An entropy bound for a polygonal well

(a) A particle in the plane has H = −∇² + N (ħ²/2m = 1), where N = max[|−3x|, |−x − 2y|]. Enclose its lowest energy E₀.
(b) As in (a), with N = max[|−4x|, |−x − 2y|].
(c) As in (a), with N = max[|−6x|, |−x − 2y|].

Bounds are rounded outwards (lower ones down, upper ones up). Percentage gaps come from the rounded numbers as printed.

(a) Cut the polygon N ≤ 1 into triangles from the origin, which come in opposite pairs. Half of the polygon's sides are
  −3x = 1 from (−1/3, 2/3) to (−1/3, −1/3): area 1/6, |∇N|² = 9
  −x − 2y = 1 from (−1/3, −1/3) to (1/3, −2/3): area 1/6, |∇N|² = 5
So its area is A = 2(1/6 + 1/6) = 2/3, and |∇N|² has the mean μ = 2(3/2 + 5/6)/(2/3) = 7.

The logarithmic Sobolev inequality and Gibbs's principle give βE₀ ≥ 2 + ln(πβ/Z) for every β > 0, where Z = ∫exp(−βN) = 2A/β². The best β makes the right side 3. The logarithmic Sobolev bound is E₀ ≥ 3(π/(2eA))^(1/3) = 3(3π/(4e))^(1/3) > 2.86.

The state exp(−aN²/2) has the energy μa + √(π/(4a)). The best width of the trial state gives E₀ ≤ 3(πμ/16)^(1/3) = 3(7π/16)^(1/3) < 3.34.

So 2.86 ≤ E₀ ≤ 3.34, a gap of 14% of the upper bound. A grid gives about 3.00 (uncertified).

(b) Half of the polygon's sides are
  −4x = 1 from (−1/4, 5/8) to (−1/4, −3/8): area 1/8, |∇N|² = 16
  −x − 2y = 1 from (−1/4, −3/8) to (1/4, −5/8): area 1/8, |∇N|² = 5
So its area is A = 2(1/8 + 1/8) = 1/2, and |∇N|² has the mean μ = 2(2 + 5/8)/(1/2) = 21/2.

The logarithmic Sobolev bound is E₀ ≥ 3(π/(2eA))^(1/3) = 3(π/e)^(1/3) > 3.14.

The best width of the trial state gives E₀ ≤ 3(πμ/16)^(1/3) = 3(21π/32)^(1/3) < 3.82.

So 3.14 ≤ E₀ ≤ 3.82, a gap of 18% of the upper bound. A grid gives about 3.38 (uncertified).

(c) Half of the polygon's sides are
  −6x = 1 from (−1/6, 7/12) to (−1/6, −5/12): area 1/12, |∇N|² = 36
  −x − 2y = 1 from (−1/6, −5/12) to (1/6, −7/12): area 1/12, |∇N|² = 5
So its area is A = 2(1/12 + 1/12) = 1/3, and |∇N|² has the mean μ = 2(3 + 5/12)/(1/3) = 41/2.

The logarithmic Sobolev bound is E₀ ≥ 3(π/(2eA))^(1/3) = 3(3π/(2e))^(1/3) > 3.60.

The best width of the trial state gives E₀ ≤ 3(πμ/16)^(1/3) = 3(41π/32)^(1/3) < 4.78.

So 3.60 ≤ E₀ ≤ 4.78, a gap of 25% of the upper bound. A grid gives about 4.09 (uncertified).